Ground state of 14 particles with the Yukawa repulsion exp(−2r)/r on a prolate spheroid

14 identical classical particles lie on the spheroid ρ² + (z/1.5)² = 1 (ρ is the distance from the z axis). Each of the 91 pairs adds v = exp(−2r)/r, with r the straight-line distance. Enclose the lowest energy E₀ over all configurations.

Bounds are rounded outwards (lower ones down, upper ones up). Gaps come from the printed bounds, and shares of the gap are rounded so that they add up.

The tangent in r² at r = 2.2 gives v ≥ 0.020648 − 0.0031132r² (rounded outwards). All points lie in a ball of squared radius 2.25, so Σ_pairs r² ≤ 441, and E₀ ≥ 0.50. A regular 14-gon at ρ = 1 has the distances 0.445, 0.868, 1.247, 1.564, 1.802, 1.95, 2. Unrounded, they give v = 0.923, 0.203, 0.0662, 0.0280, 0.0151, 0.0104, 0.00916, so E₀ ≤ 17.6.

The best of 600 numerical descents (point group D4h), with its particles grouped by place on the meridian, and with distances and energies from the unrounded positions:
particles | ρ | z | azimuths φ (°) | nearest r | Σv within
1 | 0 | 1.5 | – | 1.058 | 0
4 | 0.828 | 0.841 | 0 90 180 270 | 1.058 | 0.3724
4 | 1 | 0 | 45 135 225 315 | 1.105 | 0.1855
4 | 0.828 | −0.841 | 0 90 180 270 | 1.058 | 0.3724
1 | 0 | −1.5 | – | 1.058 | 0
Pairs between rows add 0.4553 (1 with 2), 0.0603 (1 with 3), 0.0112 (1 with 4), 0.0008 (1 with 5), 0.8903 (2 with 3), 0.1621 (2 with 4), 0.0112 (2 with 5), 0.8903 (3 with 4), 0.0603 (3 with 5), 0.4553 (4 with 5). The total, verified and rounded up, gives E₀ ≤ 3.928.

Let K(x, x′) = Σ_m K_m(s, s′) cos m(φ − φ′), s being the place on the meridian. If each K_m is a positive semidefinite form in a few functions of s, then Σ_ij K, with i = j included, is a sum of squares. Subtracting it and sharing the one-body terms among the pairs gives E₀ ≥ 91 min [v − 2K(x, x′) + W(x) + W(x′)] with W = −K(x, x)/13. With functions adapted to the trial configuration above, a semidefinite program picks K at sampled positions, and the minimum is then bounded rigorously on small cells that cover all positions. Its dual, the relaxed optimum, is a pair distribution that no configuration need have. The table gives its (uncertified) particle count and mean z in zones cut midway between the rows above. Gaps are relative to 14a|v′(a)| = 4.95, with a = 1.06 the median nearest distance.
functions for m = 0, 1, … | relaxed optimum | lower bound | gap | seconds
4 2 1 | 2.55 at 1.49, 0.54 at 0.77, 7.79 at ≈0, 0.53 at −0.71, 2.59 at −1.49 | 2.42 | 30% | 4.5
6 3 2 1 | 1.67 at 1.33, 1.94 at 1.02, 6.54 at 0.02, 2.07 at −0.94, 1.78 at −1.32 | 3.319 | 12% | 5.8
8 5 4 3 2 | 0.95 at 1.45, 4.24 at 0.79, 3.99 at −0.04, 3.85 at −0.82, 0.97 at −1.45 | 3.870 | 1.2% | 8.0
10 8 7 6 4 3 2 | 0.87 at 1.44, 4.35 at 0.82, 3.6 at ≈0, 4.28 at −0.82, 0.9 at −1.43 | 3.895 | 0.67% | 8.7
13 11 10 9 8 7 5 4 3 1 | 1.03 at 1.41, 3.89 at 0.83, 4.12 at ≈0, 3.9 at −0.82, 1.06 at −1.41 | 3.902 | 0.53% | 14

A harmonic costs nothing on a thin ring where its own sum vanishes. On the trial's first row of 4, the unrounded angles give Σ_ij cos m(φ − φ′) = 0, 0, 0, 16, 0, 0, 0, 16, 0 for m = 1 to 9. Of the best kernel's gap of 0.026 (with shares from unrounded values), 47% is the trial's Σ_ij K, led by m = 4 (22%), m = 0 (14%) and m = 8 (11%). Passing from sampled positions to whole cells loses 15%, and the rest is pairs above the minimum.

The number n of particles with |z| < 1.5 cos(5π/32) ≈ 1.323 is 12 in the trial and 12.12 in the best kernel's relaxed optimum. Adding up the table's zones by their means would give 11.91, but the cut runs through a zone. Once n is fixed, pairs with two, one or no particles there can have separate minima. For n = 12 a new kernel gives 66 × 0.0428887 + 24 × 0.0428927 + 1 × 0.04293 ≥ 3.903. One more kernel is made for n = 0 to 11 together and one for n = 13 to 14 together (39 s in all), and each n takes the best bound from any kernel, the earlier ones included:
n | E, at least
0 to 5 | 3.932
6 | 3.927
7 | 3.921
8 | 3.916
9 | 3.911
10 | 3.907
11 to 14 | 3.903
Bounds above 3.928 rule out all but n = 6 to 14 for a ground state. In all, 3.903 ≤ E₀ ≤ 3.928, a gap of 0.51% against the tangent's 69%.